Lower bounds from spin-reflection positivity for a 16-site piece of the square lattice in the attractive Hubbard model

The sites, with one orbital each, lie on a square grid:

 1   2           3   4
 5   6   7   8   9  10
    11  12  13  14
        15  16

The 21 nearest-neighbour bonds are 1–2, 3–4, 5–6–7–8–9–10, 11–12–13–14, 15–16, 1–5, 2–6, 3–9, 4–10, 6–11, 7–12, 8–13, 9–14, 12–15 and 13–16. The Hamiltonian is H = −Σ tᵢⱼhᵢⱼ + U Σ nᵢ↑nᵢ↓, where hᵢⱼ = Σσ (c†ᵢσ cⱼσ + h.c.) hops along a bond. The hopping tᵢⱼ is 0.5 on 12–15 and 13–16, and 1 on the other bonds, with U = −4.

E(N) is the lowest energy of this finite lattice model with N electrons. We certify E(4) and its even neighbours.

Bounds are rounded outwards (lower ones down, upper ones up), unless marked ≈. Differences and percentages come from the printed numbers, and errors marked < are rounded up.

Every multiplet of 4 electrons has a state with two of each spin. Its amplitudes form a 120×120 matrix W, indexed by the up and down occupations a and b. H acts as L(W) = TW + WT + D∘W, where T is the one-body operator for two spinless fermions, ∘ multiplies entries and D(a, b) = −4a·b. So D is minus a Gram matrix.

Replacing a Hermitian W by |W| can't raise that term and changes no other, so some lowest state has W₀ ⪰ 0 (Lieb). If W ≻ 0 and L(W) ⪰ eW, then E(4) tr(W₀W) = tr(W₀L(W)) ≥ e tr(W₀W). This matrix form of Barta's bound needs only 120×120 factorizations for 14,400 amplitudes. The one-electron levels are ±2.837, ±2.319, ±1.843, ±1.126, ±1.058, ±0.500, ±0.208 and 0 (twice). W = 1 has L(W) = 2T − 8, so the lowest two give e ≈ 2×(−5.156) − 8 = −18.312. The best determinant found gives −12.16665 and a converged Lanczos vector −13.02518. Errors below are measured from the latter, as shares of the correlation energy between the two, 0.85853.

The matrix exp(−βT) is a number-projected BCS state, and multiplying its entries by exp(−gD), a Gutzwiller factor, keeps it positive. With tr W² = 1 and δ = 10⁻⁷ added to the diagonal, the largest e and the Rayleigh quotient bracket E(4) (a dash is below −100):

β | g = 0 | g = 0.05 | g = 0.1 | g = 0.2 | g = 0.3
0.3 | [−14.6, −11.5] | [−15.0, −11.2] | [−15.3, −10.8] | [−16.0, −10.1] | [−16.6, −9.4]
0.5 | [−32, −12.19] | [−14.01, −12.11] | [−14.3, −11.8] | [−15.0, −11.1] | [−15.8, −10.2]
0.7 | [−85, −12.28] | [−21.3, −12.45] | [−13.68, −12.40] | [−14.4, −11.8] | [−15.2, −10.9]
1.5 | [–, −11.9] | [−35, −12.40] | [−19.9, −12.70] | [−14.4, −12.73] | [−14.2, −12.08]
3 | [–, −11.7] | [−44, −12.19] | [−28, −12.54] | [−19.4, −12.77] | [−17.4, −12.32]
10 | [–, −11.6] | [−81, −12.06] | [–, −12.40] | [–, −12.66] | [–, −12.29]

The best lower bound here, at β = 0.7 and g = 0.1, errs by 76%, and the best upper bound, at β = 3 and g = 0.2, by 30%. The latter state's own lower bound is worse than that of W = 1. Lanczos vectors grown from W = 1 needn't be positive, so δ is tuned for their lower bounds.

steps | least eigenvalue of W | δ | E(4) ≥ | error | E(4) ≤ | error
4 | −0.02 | 0.1 | −14.43 | 164% | −12.258 | 89%
8 | −0.02 | 0.1 | −14.86 | 214% | −12.948 | 9.0%
12 | −0.002 | 0.1 | −15.79 | 322% | −13.0182 | 0.81%
16 | −2×10⁻⁴ | 0.003 | −14.63 | 187% | −13.02480 | 0.044%
24 | 7×10⁻⁵ | 10⁻⁴ | −13.063 | 4.4% | −13.02518 | <0.002%

After 66 Lanczos steps, W's eigenvalues begin 0.830, 0.298, 0.217, 0.153 and 0.151. With δ = 10⁻⁹ it proves −13.02520 ≤ E(4) ≤ −13.02518, in 0.05 s. Other sectors go the same way.

N | size of W | free electrons | E(N) ≥ | E(N) ≤ | E(N) − E(N − 2)
2 | 16 | −5.674 | −6.7381 | −6.7380 | –
4 | 120 | −10.312 | −13.0252 | −13.0251 | [−6.2872, −6.2870]
6 | 560 | −13.998 | −18.7652 | −18.7651 | [−5.7401, −5.7399]

So at N = 4 the next pair costs 0.5469 to 0.5473 more than the last, against 0.952 for free electrons.